30 + 3 unequal charges on the sphere S³ with the Gaussian core exp(−3r²)

33 classical particles lie on the unit sphere in ℝ⁴: 30 of kind A with charge q = 1 and 3 of kind B with charge q = 3. A pair at chord distance r has the energy qq′ times exp(−3r²). Enclose the lowest total energy E₀.

Bounds are rounded outwards (lower ones down, upper ones up). Unless stated otherwise, gaps come from the printed bounds, and shares of the gap are rounded so that they add up.

With t = x·y = 1 − r²/2, two unit charges have f(t) = exp(6t − 6). The zonal polynomials of S³ are P₁ = t, P₂ = (4t² − 1)/3, P₃ = 2t³ − t, P₄ = (16t⁴ − 12t² + 1)/5, … By the addition theorem, Σ_ij z_i z_j P_k(t_ij) ≥ 0 for any weights z.

First take z = q. Then any h = Σ c_k P_k ≤ f with c₁, c₂, … ≥ 0 gives E₀ ≥ [1521c₀ − 57h(1)]/2, as Σq = 39 and Σq² = 57. That is the Delsarte–Yudin problem for M = 507/19 ≈ 26.684 equal particles. If their low multipoles vanished, a particle's partners would have Σ t^j = M⟨t^j⟩ − 1, with the uniform average ⟨t^j⟩, that is −1, 5.6711, −1, 2.3355, −1, 1.0847, … The best h of degree m touches f at the nodes t of their Gauss or Radau rule, with weights w, and proves 28.5 Σ w f. The table uses the unrounded t and w.
m | t (w) | f(t) | lower bound
1 | −0.039 (25.68) | 0.001962 | 1.4
2 | −1 (4.93), 0.189 (20.76) | 6.144×10⁻⁶, 0.007715 | 4.5
3 | −0.538 (12.01), 0.400 (13.67) | 9.800×10⁻⁵, 0.02734 | 10.68
4 | −1 (1.58), −0.353 (13.08), 0.472 (11.02) | 6.144×10⁻⁶, 0.0002982, 0.04214 | 13.34
5 | −0.782 (4.51), −0.199 (11.64), 0.508 (9.53) | 2.274×10⁻⁵, 0.0007526, 0.05209 | 14.40

A single h touches f at the same t for all pairs, whatever their charges. Instead give pairs of the kinds a and b their own h_ab = c_ab + Σ G_k[a, b] P_k ≤ f. If the matrices G_k are positive semidefinite, each multipole term T_k = ½ Σ_ij q_i q_j G_k[a_i, a_j] P_k(t_ij) is nonnegative, and E is a constant plus Σ_pairs qq′(f − h_ab) + Σ T_k. A certificate of degree 4, checked in interval arithmetic, is
h_AA = 0.03426 + 0.111 P₁ + 0.1425 P₂ + 0.1189 P₃ + 0.053 P₄
h_AB = 0.02868 + 0.0837 P₁ + 0.1021 P₂ + 0.0733 P₃ + 0.0262 P₄
h_BB = 0.0227 + 0.0632 P₁ + 0.0732 P₂ + 0.0457 P₃ + 0.013 P₄
The G_k pass an exact positivity test, with determinants 9.5×10⁻⁶, 6.6×10⁻⁶, 6.1×10⁻⁵, 2.6×10⁻⁶. The constant is qq′c_ab for each pair, less ½q² Σ_k G_k[a, a] for each particle:
E₀ ≥ 435 × 0.03426 + 270 × 0.02868 + 27 × 0.0227 − 15 × 0.4254 − 13.5 × 0.1951 = 14.24475.

Semidefinite programs give the best certificates. The middle columns are the dual optimum's nearest shell with at least 0.05 partners, as t (partners), and are uncertified.
degree | A around A | A around B | B around B | lower bound | seconds
1 | −0.02 (29) | −0.062 (30) | −0.104 (2) | 1.4 | 0.05
2 | 0.218 (23.49) | 0.155 (23.64) | 0.091 (2) | 4.6 | 0.07
4 | 0.533 (11.74) | 0.39 (13.87) | 0.28 (1.31) | 14.26 | 0.1
5 | 0.596 (8.95) | 0.397 (14.81) | 0.282 (0.63) | 15.874 | 0.1
7 | 0.599 (8.87) | 0.44 (10.52) | 0.324 (2) | 16.179 | 0.2
12 | 0.603 (8.63) | 0.437 (10.68) | 0.32 (2) | 16.213 | 0.3
20 | 0.603 (8.63) | 0.437 (10.68) | 0.32 (2) | 16.213 | 0.7

The best of 800 numerical descents has its nearest pairs in these ranges (up to four in a row).
pairs | t (partners) | energy of all such pairs
A around A | 0.69 to 0.31 (8.8), 0.25 (0.27), 0.16 to −0.41 (13.2), −0.47 to −0.89 (6.73) | 12.089
A around B | 0.47 to 0.36 (14), −0.13 to −0.3 (12), −0.81 to −0.84 (4) | 4.322
B around B | −0.48 to −0.51 (2) | 0.003
So 16.213 ≤ E₀ ≤ 16.414. Relative to the upper bound, the gap is 12% with a single h of degree 5, and with matrices 91% at degree 1, 72% at 2, 13% at 4, 3.3% at 5, 1.4% at 7, 1.2% at 12 and 1.2% at 20.

From unrounded values, the last gap comes from f − h on AA pairs (44%), T₉ (12%), f − h on AB pairs (9%), T₁₀ (9%) and other terms, each no larger (26% in all). In the degree-20 certificate, the top eigenvectors of G₁, G₂, …, times the charges, weight a B 2.17, 1.99, 1.7, 1.18, 0.5, −1.12 times as much as an A, against the charge ratio 3.